Weighted Anderson clusters for the spin-(2, ½) Heisenberg cross-coupled ladder

Each cell n ∈ ℤ has spins aₙ and bₙ of lengths 2 and ½ (ħ = 1), and

H = Σₙ [aₙ·aₙ₊₁ + bₙ·bₙ₊₁ + 2 (aₙ·bₙ + aₙ·bₙ₊₁ + bₙ·aₙ₊₁)].

Bound the ground-state energy per cell, e, by sharing each coupling among its copies in a finite cluster, equally and then optimally.

Gaps come from the printed, rounded bounds.

If the translates of K add up to H, then e is at least K's lowest level. All bounds are verified and rounded outwards. On the consecutive sites a₁, b₁, a₂, b₂ (written a₁…b₂), equal shares give

K = a₁·a₂ + b₁·b₂ + a₁·b₁ + a₂·b₂ + 2 (a₁·b₂ + b₁·a₂).

For total spin 0, with a₁ + b₁ of length 3/2 or 5/2, the matrix is [[−99/20, 2√6/5], [2√6/5, −191/20]]. The lowest sectors of K begin at −9.75 for total spin 0 (2 multiplets), −8.75 for 1 (4), −6.75 for 2 (4) and −3.75 for 3 (4). So e ≥ −9.75.

On a₁…a₃, equal shares give

K = (1/2) (a₁·a₂ + a₂·a₃) + b₁·b₂ + a₁·b₁ + a₂·b₂ + 2 a₁·b₂ + b₁·a₂ + b₂·a₃.

The lowest sectors of K begin at −6.931 for total spin 0 (4 multiplets), −8.285 for 1 (12), −8.419 for 2 (17) and −7.148 for 3 (16). So e ≥ −8.419.

The lowest multiplet has ⟨a₁·a₂⟩ = −3.82 and ⟨a₂·a₃⟩ = −4.82; ⟨a₁·b₁⟩ = 0.53 and ⟨a₂·b₂⟩ = 0.75; ⟨b₁·a₂⟩ = −1.49 and ⟨b₂·a₃⟩ = −0.94. To first order, moving part of a positive coupling to a copy with a higher mean raises the level. Optimizing and rounding gives

K = 0.5 a₁·a₂ + 0.5 a₂·a₃ + b₁·b₂ − 0.5 a₁·b₁ + 2.5 a₂·b₂ + 2 a₁·b₂ + 0.25 b₁·a₂ + 1.75 b₂·a₃.

The lowest sectors of K begin at −6.460 for total spin 1, −8.1271 for 2, −8.087 for 3 and −7.208 for 4. So e ≥ −8.128. This cluster's −8.122 in the table below uses the shares before rounding.

Matrix-product states of bond dimension χ give e ≤ −7.032 (χ = 2), −7.459 (χ = 4), −7.580 (χ = 8), −7.612 (χ = 16), −7.620 (χ = 32) and −7.622 (χ = 48). For 7 of the 10 clusters tried, picked by their results, the table has the lower bound with equal shares, that level's total spin, and the bound with optimized shares. A gap is the distance to −7.622 as a fraction of |e| ≈ 7.622.

cluster | spins | states | equal shares | total spin | gap | optimized | gap | time
a₁…b₂ | 4 | 100 | −9.75 | 0 | 28% | −9.75 | 28% | 0.01 s
a₁…a₃ | 5 | 500 | −8.419 | 2 | 10% | −8.122 | 6.6% | 0.05 s
a₁…b₃ | 6 | 1000 | −8.129 | 5/2 | 6.7% | −8.001 | 5.0% | 0.08 s
b₁…b₄ | 7 | 2000 | −8.199 | 2 | 7.6% | −8.001 | 5.0% | 0.3 s
a₁…a₄ | 7 | 5000 | −8.258 | ½ | 8.3% | −8.001 | 5.0% | 0.4 s
b₁…a₅ | 8 | 10000 | −8.422 | 1 | 10% | −8.001 | 5.0% | 3 s
b₁…b₅ | 9 | 20000 | −8.199 | ½ | 7.6% | −7.956 | 4.4% | 2 s

So −7.956 ≤ e ≤ −7.622. The lower bound comes from the row b₁…b₅, by a separate certificate that is not printed. On b₁…b₄ optimizing gains 0.198. With the rest kept equal, reweighting aₙ·aₙ₊₁ and bₙ·bₙ₊₁ alone recovers 3% of the unrounded gain; aₙ·bₙ, aₙ·bₙ₊₁ and bₙ·aₙ₊₁ alone, 72% (separate gains need not add up).

On b₁…b₅, the rounded shares below, listed from left to right, prove e ≥ −7.957. This cluster's −7.956 in the table above uses the shares before rounding. At the optimum, some state of the lowest level gives all copies of a term one mean. The means are uncertified.

term | copies' means at equal shares | new shares | common mean at the optimum | trial state
aₙ·aₙ₊₁ | −4.47, −4.20, −4.62 | 0.25, 0.48, 0.27 | −4.652 | −4.385
bₙ·bₙ₊₁ | −0.18, −0.13, −0.18, −0.14 | −0.04, 0.21, 0.57, 0.26 | −0.189 | −0.174
aₙ·bₙ | 0.83, 0.85, 0.88, 0.76 | 0.15, 0.83, 0.74, 0.28 | 0.935 | 0.908
aₙ·bₙ₊₁ | −1.37, −1.23, −1.45 | 1.26, 0.46, 0.28 | −1.252 | −1.220
bₙ·aₙ₊₁ | −1.47, −1.43, −1.01, −1.24 | 0.11, 0.18, 1.45, 0.26 | −1.239 | −1.220

With coupling J on aₙ·bₙ, aₙ·bₙ₊₁ and bₙ·aₙ₊₁, the cluster a₁…a₃ has these rounded best shares. The upper bounds use χ ≤ 16.

J | equal-share bound | shares of aₙ·aₙ₊₁ | aₙ·bₙ | bₙ·aₙ₊₁ | e ≥ | e ≤
0.5 | −6.038 | 0.5, 0.5 | 0.5, 0 | 0.32, 0.18 | −6.029 | −5.586
1 | −6.683 | 0.5, 0.5 | 0.5, 0.5 | 0.4, 0.6 | −6.672 | −6.185
3 | −10.615 | 0.5, 0.5 | 0, 3 | 0.25, 2.75 | −9.652 | −9.220
4 | −13.033 | 0.5, 0.5 | 0.25, 3.75 | 0.25, 3.75 | −11.450 | −11.032